Glauber dynamics of the Ising model with mixed couplings on the stack of honeycomb layers

Every site of the stack of honeycomb layers (each site has 3 in-plane bonds and 2 interlayer bonds) has a spin + or −. A configuration's weight has a factor 2/3 per in-plane bond with equal spins and 3/2 per interlayer bond with equal spins. At rate 1 each site is redrawn given the rest. Bound the generator's least nonzero decay rate Δ, for all large periodic systems whose sides are multiples of 6 cells.

All bounds and ranges are rounded outwards (lower limits down, upper ones up). The percentage width comes from the printed bounds.

Dobrushin's bound. A one-site difference between two coupled copies heals at rate 1. It spreads to a neighbour no faster than its influence, the total variation by which it changes that neighbour's law. So Δ ≥ 1 − Σ influence. Throughout, outside neighbours are treated as independent, even if shared or adjacent, which only adds cases. A site's law, as one neighbour (the partner) changes, with one row for each value of its odds:
other neighbours | odds +:− without the partner | P(+) if the partner is +, − | influence
in-plane bond:
in-plane ++, interlayer ++ | 1:1 | 2/5, 3/5 | 1/5
in-plane ++, interlayer +− | 4:9 | 8/35, 2/5 | 6/35
in-plane ++, interlayer −− | 16:81 | 32/275, 8/35 | 216/1925
in-plane +−, interlayer ++ | 9:4 | 3/5, 27/35 | 6/35
in-plane −−, interlayer ++ | 81:16 | 27/35, 243/275 | 216/1925
interlayer bond:
in-plane +++, interlayer + | 4:9 | 2/5, 8/35 | 6/35
in-plane +++, interlayer − | 16:81 | 8/35, 32/275 | 216/1925
in-plane ++−, interlayer + | 1:1 | 3/5, 2/5 | 1/5
in-plane +−−, interlayer + | 9:4 | 27/35, 3/5 | 6/35
in-plane −−−, interlayer + | 81:16 | 243/275, 27/35 | 216/1925
Here 1 − (3·1/5 + 2·1/5) is 0, so it fails.

Pairs. Minus the generator is a sum H of projectors hₓ = 1 − (conditional average over site x), which commute unless adjacent, so H² ≥ H + Σ{h,h′} over bonds. Also {h,h′} ≥ −c(h + h′), with c the two sites' maximal correlation given the rest. The largest distinct values:
bond | their odds without each other | joint weights | c²
in-plane | 1:1, 1:1 | [[2,3], [3,2]] | 5²/(5·5·5·5) = 1/25
interlayer | 1:1, 1:1 | [[3,2], [2,3]] | 5²/(5·5·5·5) = 1/25
So the largest c on each bond equals the largest influence, and this gains nothing on Dobrushin.

The coefficient of h may depend on the other sites, which h leaves alone. An exact check shows {h,h′} + ah + a′h′ ≥ 0 with these a, listed by the site's odds without its partner, for partner +, −:
interlayer bond: 4:9 → 0.159, 0.205; 16:81 → 0.102, 0.184; 9:4 → 0.205, 0.159; 81:16 → 0.184, 0.102; 1:1 → 0.201, 0.201
in-plane bond: 1:1 → 0.201, 0.201; 4:9 → 0.205, 0.159; 16:81 → 0.184, 0.102; 9:4 → 0.159, 0.205; 81:16 → 0.102, 0.184
Over its bonds, a site's a add up, for example, to 2·0.159 + 3·0.201 = 0.921 amid in-plane +++, interlayer ++; 2·0.201 + 0.201 + 2·0.159 = 0.921 amid in-plane ++−, interlayer ++; 0.159 + 0.201 + 2·0.201 + 0.159 = 0.921 amid in-plane ++−, interlayer +−; 2·0.205 + 2·0.205 + 0.102 = 0.922 amid in-plane ++−, interlayer −−; 2·0.205 + 2·0.205 + 0.102 = 0.922 amid in-plane +−−, interlayer ++; 0.159 + 0.201 + 2·0.201 + 0.159 = 0.921 amid in-plane +−−, interlayer +−; 2·0.201 + 0.201 + 2·0.159 = 0.921 amid in-plane +−−, interlayer −−; 2·0.159 + 3·0.201 = 0.921 amid in-plane −−−, interlayer −−. The largest possible sum is 0.922, so Δ ≥ 0.078.

Clusters. A semidefinite program shares the products in H² among the bonds and the connected sets of k sites, so that each set's Σb{h,h′} + Σah is ≥ 0 for every boundary. Then Δ ≥ 1 − Σa, summed over the sets that contain a site.
k | shapes | boundary cases | Δ ≥ (each a constant) | Δ ≥ (each a depends on the neighbours) | unknowns in the latter | seconds
2 | 2 | 30 | none | 0.0820 | 20 | 0.02
3 | 3 | 250 | 0.0377 | 0.103 | 107 | 0.4
4 | 10 | 2301 | 0.0626 | 0.112 | 383 | 23
Without the positive products of non-neighbours, k = 4 gives 0.107.

Upper bound. Δ ≤ ⟨H²⟩/⟨H⟩ for any test function. Take Σεₓuₓ, with u = 1, −1 on +, − and ε changing sign across in-plane bonds only. With dₓ = hₓuₓ, the ratio is 1 + 2Σ_bonds Re(ε*ε′)⟨dd′⟩/Σ_sites |ε|²⟨d²⟩. Each average lies between its extremes over all boundary conditions of a surrounding patch:
patch | ⟨d²⟩ | ⟨dd′⟩ in-plane | ⟨dd′⟩ interlayer | Δ ≤
10 sites (0.03 s) | 0.641 to 0.864 | 0.091 to 0.161 | −0.16 to −0.093 | 0.469
14 sites (0.05 s) | 0.673 to 0.844 | 0.097 to 0.154 | −0.153 to −0.099 | 0.421
20 sites (0.7 s) | 0.702 to 0.835 | 0.105 to 0.147 | −0.148 to −0.106 | 0.369
Per cell, the last is 1 + (−6·0.105 − 4·0.106)/(2·0.835). So 0.112 ≤ Δ ≤ 0.369, a width of 70% of the upper bound.